Freezing one spin at a time: a lower bound for a C₁₄H₁₂ dianion with two hexagons in the Hubbard model

The neutral parent is C₁₄H₁₂, with the SMILES C=CC1=CC(=C)C(=C)C2=CC=CC=C12. Its 14 carbons, numbered in that order, have one π orbital each, and the 15 bonds are 1–2–3–4–5–6, 7–8, 9–10–11–12–13–14, 3–14, 5–7, 7–9 and 9–14. The Hamiltonian is H = −t Σ hᵢⱼ + U Σ nᵢ↑nᵢ↓, where hᵢⱼ = Σσ (c†ᵢσ cⱼσ + h.c.) hops along a bond. Here t = 1 and U = 1, so energies are in units of t.

We bound E₀, the lowest energy of this finite lattice model with 16 π electrons, from below using only 14×14 matrices.

Bounds are rounded outwards (lower ones down, upper ones up), unless marked “about”. Gaps and percentages come from the printed numbers.

The Hückel levels are ±2.436, ±1.799, ±1.697, ±1.155, ±1, ±0.717 and ±0.325, so 16 free electrons close a shell below a gap of 0.392. Minimizing the one-body part and the interaction separately gives about −15.61. From above, the best determinant found gives −12.958 and a matrix-product state of bond dimension 200 gives E₀ ≤ −13.182, a correlation energy of 0.224.

Every multiplet has a state with eight electrons of each spin. Write H = H↑ + H↓, where H↑ has the up spins' one-body terms and half of the interaction. The down electrons don't move in H↑ (a Falicov–Kimball model), so its minimum is found by freezing them on eight atoms, raising those by 0.5, and filling the lowest eight levels. H↓ has the same minimum. There are 3,003 patterns, and all were bounded in interval arithmetic in 0.3 s. These are the lowest eight and the highest two. A bond is cut if just one of its ends holds a frozen electron.

frozen on | equivalent patterns | bonds cut | moving electrons there | energy ≥
{2, 5, 7, 9, 10, 11, 12, 14} | 1 | 8 | 3.75 | −6.8247
{2, 5, 7, 9, 10, 12, 13, 14} | 1 | 8 | 3.77 | −6.8232
{2, 5, 7, 10, 11, 12, 13, 14} | 1 | 9 | 3.77 | −6.8229
{2, 5, 7, 9, 10, 11, 13, 14} | 1 | 8 | 3.79 | −6.8111
{2, 5, 7, 9, 11, 12, 13, 14} | 1 | 8 | 3.79 | −6.8111
{2, 3, 5, 7, 9, 10, 12, 14} | 1 | 9 | 3.76 | −6.8099
{2, 3, 5, 7, 10, 12, 13, 14} | 1 | 10 | 3.78 | −6.8096
{2, 3, 5, 7, 10, 11, 12, 14} | 1 | 10 | 3.77 | −6.8079
{1, 2, 3, 4, 5, 6, 8, 14} | 1 | 4 | 4.61 | −6.4277
{1, 2, 3, 4, 5, 6, 7, 8} | 1 | 2 | 4.60 | −6.4260

With {2, 5, 7, 9, 10, 11, 12, 14} frozen, the filled levels are −2.121, −1.472, −1.412, −0.850, −0.653, −0.507, −0.216 and 0.405, and the next is 0.959. Before rounding, the filled levels add up to the table's first energy, so E₀ ≥ 2×(−6.8247) = −13.6494. That closes 81% of the distance from −15.61 to the upper bound and leaves 209% of the correlation energy.

Nothing yet makes the frozen and the moving electrons share one density, as the two spins do at Sᶻ = 0 in any multiplet. Adding Σ wᵢ(nᵢ↑ − nᵢ↓) to H↑ and subtracting it from H↓ leaves H unchanged, and keeps the halves mirror images. A moving electron now pays wᵢ and a frozen one −wᵢ. The table gives densities per spin and atom for the pattern above, each rounded on its own, and tuned values of w, with w₁ = 0.

atom | frozen | moving | trial state | w
1 | 0 | 0.72 | 0.59 | 0
2 | 1 | 0.42 | 0.53 | −0.05
3 | 0 | 0.65 | 0.59 | −0.02
4 | 0 | 0.68 | 0.64 | 0.01
5 | 1 | 0.47 | 0.55 | −0.06
6 | 0 | 0.84 | 0.75 | 0.07
7 | 1 | 0.45 | 0.54 | −0.05
8 | 0 | 0.74 | 0.64 | 0.04
9 | 1 | 0.52 | 0.54 | −0.05
10 | 1 | 0.46 | 0.51 | −0.05
11 | 1 | 0.52 | 0.54 | −0.04
12 | 1 | 0.45 | 0.52 | −0.05
13 | 0 | 0.62 | 0.52 | −0.04
14 | 1 | 0.46 | 0.54 | −0.05

lowest patterns now | bonds cut | filled levels' sum ≥ | Σw over the pattern | energy ≥
{1, 2, 3, 4, 6, 9, 11, 13} | 10 | −6.7672 | −0.12 | −6.6472
{1, 3, 4, 6, 7, 10, 11, 13} | 12 | −6.7664 | −0.12 | −6.6464
{1, 2, 3, 4, 6, 7, 11, 13} | 10 | −6.7658 | −0.12 | −6.6458
{1, 2, 4, 7, 8, 10, 12, 14} | 12 | −6.8416 | −0.2 | −6.6416
{1, 3, 4, 6, 7, 9, 11, 13} | 13 | −6.7615 | −0.12 | −6.6415
{2, 3, 6, 7, 8, 10, 12, 14} | 11 | −6.8013 | −0.16 | −6.6413

So E₀ ≥ 2×(−6.6472) = −13.2944, and the gap shrinks by 76%, to 50% of the correlation energy. For other U and electron numbers N the same steps give:

U | N | a lowest pattern at w = 0 | bonds cut | E₀ ≥ | with tuned w | E₀ ≤ (determinant)
−4 | 16 | {1, 3, 5, 6, 8, 9, 11, 13} | 14 | −41.305 | −41.157 | −38.532
0.5 | 16 | {2, 5, 7, 10, 11, 12, 13, 14} | 9 | −15.579 | −15.374 | −15.278
2 | 16 | {2, 5, 7, 9, 10, 11, 12, 14} | 8 | −10.082 | −9.565 | −8.378
4 | 16 | {2, 4, 5, 7, 9, 10, 12, 14} | 10 | −3.975 | −3.318 | −0.535
8 | 16 | {2, 3, 4, 7, 9, 10, 12, 14} | 8 | 6.097 | 6.831 | 10.271
16 | 16 | {2, 3, 4, 7, 9, 10, 12, 14} | 8 | 23.510 | 24.149 | 27.410
1 | 14 | {1, 3, 5, 8, 9, 11, 13} | 15 | −15.223 | −15.223 | −14.756
1 | 18 | {2, 3, 5, 9, 10, 11, 12, 13, 14} | 6 | −11.160 | −10.604 | −10.268